The spin of six strongly repelling electrons on a seven-site cluster with 14 bonds

The seven sites have one orbital each, and the 14 bonds are 1–2–3–4–5–6, 1–4, 1–6, 1–7, 2–5, 2–6, 2–7, 3–7, 4–6 and 4–7. The Hamiltonian is H = −t Σ hᵢⱼ + U Σ nᵢ↑nᵢ↓, where hᵢⱼ = Σσ (c†ᵢσ cⱼσ + h.c.) hops along a bond. Here t = 1, so energies are in units of t.

This finite Hubbard model holds six electrons, and E(S) is its lowest energy with total spin S. Which spin does the ground state have at large U, and from which U on can that be proved?

Each U that suffices for the proof is rounded up, as are bounds marked ≤. Ratios come from the printed numbers.

The one-electron levels are −4.09708, −1, −0.11438, 0, 1, 1.69791 and 2.51355. The fully polarized state fills the lowest six, for an energy of −2.5136 at any U. There is one hole, and the product of the matrix elements −t is negative around the loop through sites 1, 2 and 6, so Nagaoka's sign condition fails. Let T be the hopping, P project on states with no doubly occupied site, and Q = 1 − P. At U = ∞ only PTP is left.

S | multiplets in P | in Q | lowest of T | lowest of PTP
0 | 35 | 455 | −10.4229 | −3.1835
1 | 63 | 525 | −10.3085 | −3.2901
2 | 35 | 105 | −8.3085 | −3.1076
3 | 7 | 0 | −2.5136 | −2.5136

The triplet wins at U = ∞, and since that state feels no repulsion, its energy E* ≈ −3.2901 is an upper bound at every U. For another spin, let γ be the height of PTP above E*, and κ the depth of T below E*, so that Q(H − E*)Q ≥ U − κ. With B = QTP, the Schur complement shows that this spin lies above E* once U > κ + ‖B(PTP − E*)⁻¹B†‖, and more crudely once U > κ + ‖B‖²/γ. For S = 0 the crude value is about 7.1328 + 28.84/0.1066. Keeping all of QHQ gives the exact U at which the spin passes E*. Each value is rounded up and verified (0.2 s in all), and covers every larger U. S = 3 has no states in Q, and stays above E*.

S | κ | γ | ‖B‖² | U that suffices: crude | with the resolvent | with all of QHQ
0 | 7.1328 | 0.1066 | 28.84 | 278 | 272 | 264
2 | 5.0184 | 0.1825 | 18.00 | 104 | 94.6 | 88.8

So the ground state is a triplet for every U ≥ 264. The crude test asks for 1.05 times that, and the resolvent for 1.03 times. The triplet's own energy is lower at finite U, and an upper bound found at one U holds for all smaller U. Using it in place of E* extends the proof a step at a time.

from U | E(1) ≤ | first other spin to reach it | proved down to U
264 | −3.3808 | 0 | 142
142 | −3.4583 | 0 | 102
102 | −3.5236 | 0 | 81.6
81.6 | −3.5813 | 0 | 69.6
69.6 | −3.6308 | 0 | 61.7
61.7 | −3.6738 | 0 | 56.2
56.2 | −3.7106 | 0 | 52.1
52.1 | −3.7431 | 0 | 49

Together these prove S = 1 for all U ≥ 49, where we stop. Uncertified values of E(S) − E*, for the spins that depend on U, are:

U | S = 0 | S = 1 | S = 2
10 | −2.204 | −2.097 | −1.337
20 | −1.190 | −1.136 | −0.611
50 | −0.442 | −0.472 | −0.140
100 | −0.172 | −0.238 | 0.021
200 | −0.033 | −0.120 | 0.101
500 | 0.050 | −0.048 | 0.150
1000 | 0.078 | −0.024 | 0.166

Other electron numbers N < 7 go the same way. Near ties at U = ∞ are left undecided.

N | E* | other S | κ | γ | ‖B‖² | U with the resolvent | with all of QHQ
2 | −6.8307 (S = 0) | 1 | −1.7336 | 1.7336 | 0.00 | 0 | 0
3 | −6.9637 (S = 1/2) | 3/2 | −1.7522 | 1.7522 | 0.00 | 0 | 0
4 | −6.188 (S = 0 or 1, within 0.01) | – | – | – | – | – | –
5 | −4.8771 (S = 1/2) | 3/2 | 4.4314 | 0.0258 | 19.68 | 670 | 664
5 | the same | 5/2 | −0.6656 | 0.6656 | 0.00 | 0 | 0